Three-index conditions on a few orbitals: borirene (C₂H₃B) with C1–C2 at 1.8 Å, (6e, 7o)

The model geometry is planar C2v, with these bond lengths in Å: C1–C2 1.35; each B–C 1.48; C1–H1, C2–H2 1.09; B–H3 1.19. Angle: H1–C1–B 158°. From there C1–C2 is set to 1.8 Å, with the other exactly given coordinates fixed. H is the Coulomb Hamiltonian of 6 electrons in the 7 natural orbitals of a ¹A₁ CASSCF/def2-SVP solution, with 7 inner orbitals (4 a₁, 3 b₂) kept full. This finite model is defined by its integrals in double precision, and its lower bounds say nothing about the continuum.

Orbitals (C2v labels; main atomic weights):
1 (a₁): σ(B–H3); H3 1s 49%, B 2p 32%
2 (a₁): σ(C1–C2); C 2p 91%
3 (b₁): π(C–C, B–C); C 2p 74%, B 2p 25%
4 (a₂): π*(C1–C2); C 2p 100%
5 (b₂): σ*(C1–C2); C 2p 76%, C 2s 20%
6 (a₁): σ*(B–H3); H3 1s 48%, B 2s 27%
7 (b₁): π*(B–C); B 2p 74%, C 2p 25%

The determinant Φ with occupations |2220000⟩ lies at −101.9121 hartree. E is H's lowest singlet eigenvalue, in millihartree (mEh) from there, and −E will be called the correlation energy. On which orbitals must T1 and T2′ be imposed to mend the DQG lower bound?

Energy bounds are rounded outwards (lower ones down, upper ones up). The gaps and percentages that follow come from the printed numbers.

⟨H⟩ is linear in the one- and two-electron density matrices (the moments), so its minimum under conditions that every state obeys is a lower bound, here certified in interval arithmetic. The minimizing moments are called the optimum. With annihilators a, occupations n = a†a and their total N, ⟨B†B⟩ ≥ 0 for any linear combination B of monomials aa (D), a†a† (Q) or a†a (G). For aaa (T1) or a†aa (T2), the three-electron terms cancel in ⟨B†B + BB†⟩ ≥ 0. T2′ is ⟨B†B + CC†⟩ ≥ 0, where C is of type a†aa and B adds single annihilators to it. The moments are spin-invariant, and obey the sum rules ⟨X(N − 6)⟩ = ⟨XS_z⟩ = 0 for X = 1 or a†a.

Full CI (139 ¹A₁ functions) gives a state Ψ with the leading weights |2220000⟩ 0.896, |2202000⟩ 0.035, |2111100⟩ 0.028, |2020200⟩ 0.022, |0220020⟩ 0.0068, |2200002⟩ 0.0037 and occupations 1.983, 1.917, 1.883, 0.108, 0.082, 0.016, 0.011. Ψ proves E ≤ −104.286 and is numerically exact, so a lower bound's gap to that is its own slack. DQG gives E ≥ −114.60 in 0.05 s, a gap of 10.314 mEh, or 9.9% of the correlation energy.

Restricted to k orbitals, T1 and T2′ are matrices with one row for each operator, or k(2k² − k + 1) spin-adapted rows. The DQG optimum, with (uncertified) occupations 1.978, 1.899, 1.867, 0.123, 0.091, 0.019, 0.023, violates them by over 10⁻⁵ on 16 of the 21 pairs, 35 of the 35 triples and 35 of the 35 quadruples of orbitals. An eigenvalue is the least value of a condition's mean square over B with coefficients of norm 1. Each line below adds the conditions on one of the most violated sets to DQG, or on all sets of a size at once, as separate matrices.
orbitals | rows | lowest eigenvalue | E ≥ | DQG gap closed
{3,5} | 14 | −0.0078 | −114.51 | 0.9%
{3,6} | 14 | −0.0028 | −114.53 | 0.7%
{3,5,7} | 48 | −0.0084 | −114.36 | 2.3%
{3,5,6} | 48 | −0.0081 | −114.45 | 1.5%
{3,4,5} | 48 | −0.0078 | −114.51 | 0.9%
{2,3,4,5} | 116 | −0.015 | −112.86 | 17%
{3,4,5,7} | 116 | −0.0088 | −113.69 | 8.8%
{2,4,5,7} | 116 | −0.0087 | −113.55 | 10%
{3,5,6,7} | 116 | −0.0086 | −114.18 | 4.1%
all pairs | 294 | – | −114.22 | 3.7%
all triples | 1680 | – | −112.05 | 25%
all quadruples | 4060 | – | −108.99 | 54%

Now grow the best of those quadruples, 2 [σ(C1–C2)], 3 [π(C–C, B–C)], 4 [π*(C1–C2)] and 5 [σ*(C1–C2)], by adding each time the orbital that exposes the lowest eigenvalue. The DQG optimum violates T1 on the set. Take B₁ = a₄↓a₄↑a₂↑ and B₂ = a₅↑a₄↑a₃↓ (braces are anticommutators).
rounded mean of | Ψ | DQG
{B₁†, B₁} = n₂↑n₄↑n₄↓ + (1−n₂↑)(1−n₄↑)(1−n₄↓) = 1 − n₂↑ − n₄↑ − n₄↓ + n₂↑n₄↑ + n₂↑n₄↓ + n₄↑n₄↓ | 0.0580 | 0.0613
{B₂†, B₂} = n₃↓n₄↑n₅↑ + (1−n₃↓)(1−n₄↑)(1−n₅↑) | 0.0105 | 0.0031
{B₁†, B₂} = [n₄↑ + (1−n₄↑)]a†₂↑a†₄↓a₅↑a₃↓ = a†₂↑a†₄↓a₅↑a₃↓ | −0.0185 | −0.0223
In the last column the cross term's size exceeds the Cauchy–Schwarz limit √(0.0613×0.0031) = 0.0138. For B = B₁ + 2B₂, ⟨B†B + BB†⟩ = 0.0613 + 4×0.0031 − 4×0.0223 = −0.0155, against 0.0260 in Ψ.
The DQG optimum violates T2′ on the set. Take B₁ = a†₃↑a₅↑a₂↑ and B₂ = a†₃↓a₅↓a₂↑.
rounded mean of | Ψ | DQG
{B₁†, B₁} = n₂↑(1−n₃↑)n₅↑ + (1−n₂↑)n₃↑(1−n₅↑) = n₃↑ − n₂↑n₃↑ + n₂↑n₅↑ − n₃↑n₅↑ | 0.005 | 0.002
{B₂†, B₂} = n₂↑(1−n₃↓)n₅↓ + (1−n₂↑)n₃↓(1−n₅↓) | 0.008 | 0.001
{B₁†, B₂} = −[n₂↑ + (1−n₂↑)]a†₃↓a†₅↑a₅↓a₃↑ = −a†₃↓a†₅↑a₅↓a₃↑ | −0.005 | −0.008
In the last column the cross term's size exceeds the Cauchy–Schwarz limit √(0.002×0.001) = 0.001. For B = B₁ + B₂, ⟨B†B + BB†⟩ = 0.002 + 0.001 − 2×0.008 = −0.013, against 0.003 in Ψ. With 116 rows on {2,3,4,5} (0.1 s), E ≥ −112.86: 17% of the DQG gap is closed.

Adding orbital 1, 6 or 7 would expose an eigenvalue of −0.0074, −0.0040 or −0.010, so 7 [π*(B–C)] is next. The previous optimum violates T1 on the enlarged set. Take B₁ = a₇↑a₄↓a₄↑ and B₂ = a₇↑a₃↓a₃↑.
rounded mean of | Ψ | optimum
{B₁†, B₁} = n₄↑n₄↓n₇↑ + (1−n₄↑)(1−n₄↓)(1−n₇↑) = 1 − n₄↑ − n₄↓ − n₇↑ + n₄↑n₄↓ + n₄↑n₇↑ + n₄↓n₇↑ | 0.9261 | 0.9196
{B₂†, B₂} = n₃↑n₃↓n₇↑ + (1−n₃↑)(1−n₃↓)(1−n₇↑) | 0.0399 | 0.0383
{B₁†, B₂} = [n₇↑ + (1−n₇↑)]a†₄↑a†₄↓a₃↓a₃↑ = a†₄↑a†₄↓a₃↓a₃↑ | −0.1868 | −0.1946
In the last column the cross term's size exceeds the Cauchy–Schwarz limit √(0.9196×0.0383) = 0.1877. For B = B₁ + 5B₂, ⟨B†B + BB†⟩ = 0.9196 + 25×0.0383 − 10×0.1946 = −0.0689, against 0.0556 in Ψ.
The previous optimum violates T2′ on the enlarged set. Take B₁ = a†₂↓a₇↑a₄↑ and B₂ = a†₅↓a₇↑a₃↑.
rounded mean of | Ψ | optimum
{B₁†, B₁} = (1−n₂↓)n₄↑n₇↑ + n₂↓(1−n₄↑)(1−n₇↑) = n₂↓ − n₂↓n₄↑ − n₂↓n₇↑ + n₄↑n₇↑ | 0.913 | 0.906
{B₂†, B₂} = n₃↑(1−n₅↓)n₇↑ + (1−n₃↑)n₅↓(1−n₇↑) | 0.014 | 0.008
{B₁†, B₂} = [n₇↑ + (1−n₇↑)]a†₄↑a†₅↓a₃↑a₂↓ = a†₄↑a†₅↓a₃↑a₂↓ | 0.098 | 0.105
In the last column the cross term's size exceeds the Cauchy–Schwarz limit √(0.906×0.008) = 0.085. For B = B₁ − 7B₂, ⟨B†B + BB†⟩ = 0.906 + 49×0.008 − 14×0.105 = −0.172, against 0.227 in Ψ. With 230 rows on {2,3,4,5,7} (0.2 s), E ≥ −109.70: 48% of the DQG gap is closed.

Adding orbital 1 or 6 would expose an eigenvalue of −0.0089 or −0.0070, so 1 [σ(B–H3)] is next. The previous optimum violates T1 on the enlarged set. Take B₁ = a₄↑a₃↑a₁↑ and B₂ = a₄↑a₃↑a₂↑.
rounded mean of | Ψ | optimum
{B₁†, B₁} = n₁↑n₃↑n₄↑ + (1−n₁↑)(1−n₃↑)(1−n₄↑) = 1 − n₁↑ − n₃↑ − n₄↑ + n₁↑n₃↑ + n₁↑n₄↑ + n₃↑n₄↑ | 0.0025 | 0.0034
{B₂†, B₂} = n₂↑n₃↑n₄↑ + (1−n₂↑)(1−n₃↑)(1−n₄↑) | 0.0005 | 0.0005
{B₁†, B₂} = [n₃↑n₄↑ − (1−n₃↑)(1−n₄↑)]a†₁↑a₂↑ = −(1 − n₃↑ − n₄↑)a†₁↑a₂↑ | 0.0000 | 0.0022
In the last column the cross term's size exceeds the Cauchy–Schwarz limit √(0.0034×0.0005) = 0.0013. For B = B₁ − 2B₂, ⟨B†B + BB†⟩ = 0.0034 + 4×0.0005 − 4×0.0022 = −0.0034, against 0.0045 in Ψ.
The previous optimum violates T2′ on the enlarged set. Take B₁ = a†₂↓a₇↓a₁↑ and B₂ = a†₁↓a₇↓a₁↑.
rounded mean of | Ψ | optimum
{B₁†, B₁} = n₁↑(1−n₂↓)n₇↓ + (1−n₁↑)n₂↓(1−n₇↓) = n₂↓ − n₁↑n₂↓ + n₁↑n₇↓ − n₂↓n₇↓ | 0.0078 | 0.0007
{B₂†, B₂} = n₁↑(1−n₁↓)n₇↓ + (1−n₁↑)n₁↓(1−n₇↓) | 0.0005 | −0.0002
{B₁†, B₂} = −[n₁↑n₇↓ − (1−n₁↑)(1−n₇↓)]a†₁↓a₂↓ = (1 − n₁↑ − n₇↓)a†₁↓a₂↓ | 0.0010 | 0.0012
The last column's −0.0002 for B₂ is already impossible, and the cross term makes it worse. For B = B₁ − B₂, ⟨B†B + BB†⟩ = 0.0007 − 0.0002 − 2×0.0012 = −0.0019, against 0.0063 in Ψ. With 402 rows on {1,2,3,4,5,7} (0.4 s), E ≥ −108.28: 61% of the DQG gap is closed.

Orbital 6 [σ*(B–H3)] comes last. With 644 rows on {1,2,3,4,5,6,7} (0.8 s), E ≥ −105.129: 92% of the DQG gap is closed, and 0.843 mEh (0.81% of the correlation energy) is left.

Leaving one orbital out loses part of the full gain, from DQG to T1 and T2′ on all orbitals:
orbital | occupation in Ψ | E ≥ | share of the full gain lost
1 [σ(B–H3)] | 1.983 | −108.00 | 30%
2 [σ(C1–C2)] | 1.917 | −110.77 | 60%
3 [π(C–C, B–C)] | 1.883 | −111.06 | 63%
4 [π*(C1–C2)] | 0.108 | −109.04 | 41%
5 [σ*(C1–C2)] | 0.082 | −109.29 | 44%
6 [σ*(B–H3)] | 0.016 | −108.28 | 33%
7 [π*(B–C)] | 0.011 | −110.40 | 56%

So 5 of the 7 orbitals, with 36% of the rows, bring 52% of what all 7 gain.